A donor in a square quantum well in a strong magnetic field

A unit charge sits at the origin, and the electron is kept to −0.25 < z < 0.25 by hard walls, with no image forces. In effective atomic units the nonrelativistic electron has H = ½(p + A)² − 500 − 1/r, with A = 500(−y, x, 0), so B = 1000, and the lowest Landau level is at 0. In the 3D continuum, enclose E, the second level with L_z = −3.

Bounds, including those on constants and percentages, are rounded outwards (lower ones down, upper ones up), as are the least and greatest depths. Gaps and percentages come from the printed numbers.

Binding is measured from the empty well's second level, 8π² ≈ 78.956835.

The Landau level n costs 1000n. Let Vₙ(z) be the attraction's element between levels 0 and n. A unit charge at the origin has V₀ = √500·[(15 − 18ζ² + 12ζ⁴ − 8ζ⁶)g + 30ζ − 16ζ³ + 8ζ⁵]/48, with ζ = √500·|z| and g = √π exp(ζ²) erfc ζ. That peaks at (5/16)√(500π) ≤ 12.39, where (Vₙ/V₀)² = 1/16, 9/640 and 5/1024 for n = 1, 2, 3, and falls as 1/|z| − 0.004/|z|³. On n ≥ 1, a computed matrix norm gives 1/r ≤ 0.43n√B, so the attraction and E use at most 0.43/√1000 + 78.957/1000 ≤ 0.093 of those levels' cost. Completing the square on them puts E between the second levels of the 1D wells V₀ and
  W = V₀ + Y/0.907,  Y = Σ Vₙχₙ over all n ≥ 1.
Freezing z gives χₙ = Vₙ/(1000n), and Schur's test allows the smoothed χₙ = (1000n + ½p_z²)⁻¹Vₙ, taken on the whole line. The table's Y is summed from unrounded Vₙ.
z | axial attraction | V₀ | V₁ | V₂ | frozen Y | smoothed Y
0 | ∞ | 12.4 | 3.10 | 1.5 | 0.011 | 0.0095
0.0225 | 44.4 | 11.8 | 2.70 | 1.2 | 0.0082 | 0.0074
0.045 | 22.2 | 10.6 | 1.97 | 0.71 | 0.0042 | 0.0042
0.09 | 11.1 | 8.05 | 0.913 | 0.21 | 8.6e-4 | 9.7e-4
0.18 | 5.56 | 4.99 | 0.234 | 0.024 | 5.5e-5 | 6.2e-5

The nodes of u″ = −q²u, q² = 2(depth + ε), count the levels below ε. Take ε = 71.7 with the frozen W's greatest depth in each step, and ε = 72.43 with V₀'s least. Start from u(0) = 0, by symmetry, and carry q and u′/u unrounded.
z | greatest | q | final u′/u | least | q | final u′/u
0 to 0.04 | 12.4 | 13.0 | 22.7 | 10.8 | 12.9 | 22.7
0.04 to 0.06 | 10.9 | 12.9 | 13.2 | 9.67 | 12.8 | 13.2
0.06 to 0.077 | 9.7 | 12.8 | 8.46 | 8.71 | 12.7 | 8.49
0.077 to 0.09 | 8.74 | 12.7 | 5.72 | 8.04 | 12.7 | 5.74
0.09 to 0.105 | 8.06 | 12.6 | 3.03 | 7.35 | 12.6 | 3.05
0.105 to 0.119 | 7.37 | 12.6 | 0.762 | 6.78 | 12.6 | 0.775
0.119 to 0.13 | 6.81 | 12.5 | −0.968 | 6.39 | 12.6 | −0.962
0.13 to 0.15 | 6.41 | 12.5 | −4.24 | 5.75 | 12.5 | −4.24
0.15 to 0.17 | 5.77 | 12.4 | −8.11 | 5.21 | 12.5 | −8.11
0.17 to 0.19 | 5.23 | 12.4 | −13.5 | 4.77 | 12.4 | −13.5
0.19 to 0.25 | 4.79 | 12.4 | −162000 | 3.77 | 12.3 | 106000 (after a node)
With 0 and 1 nodes in z > 0, 71.7 ≤ E ≤ 72.43.

With fine steps, and χ₁ to χ_N smoothed and used in the trial f(z)(|0⟩ + Σχₙ|n⟩):
N | lower | upper | gap/binding | seconds
0 | 72.0623 | 72.0636 | 0.019% | 0.1
1 | 72.06232 | 72.06300 | 0.0099% | 0.2
3 | 72.06232 | 72.06297 | 0.0094% | 0.1
10 | 72.06232 | 72.06297 | 0.0094% | 0.1
Relative gaps use the electron's binding energy at the best upper bound, 6.893865. The adiabatic approximation, which keeps V₀ alone, has its level between 72.06324 and 72.06359. So the fine steps account for a gap of at most 0.0051%, and that approximation misses between 0.0039% and 0.019% of the binding.

The adiabatic state has ⟨V₀⟩ ≈ 6.91 and √⟨z²⟩ ≈ 0.132 (uncertified), and rms distance from the axis √(8/1000) ≈ 0.0894.

Varying the lower wall's z at fixed width:
lower wall's z | lower | upper
0 | 74.20460 | 74.20503
−0.0625 | 72.66774 | 72.66831
−0.125 | 71.63622 | 71.63682
−0.1875 | 71.75304 | 71.75367
−0.25 | 72.06232 | 72.06297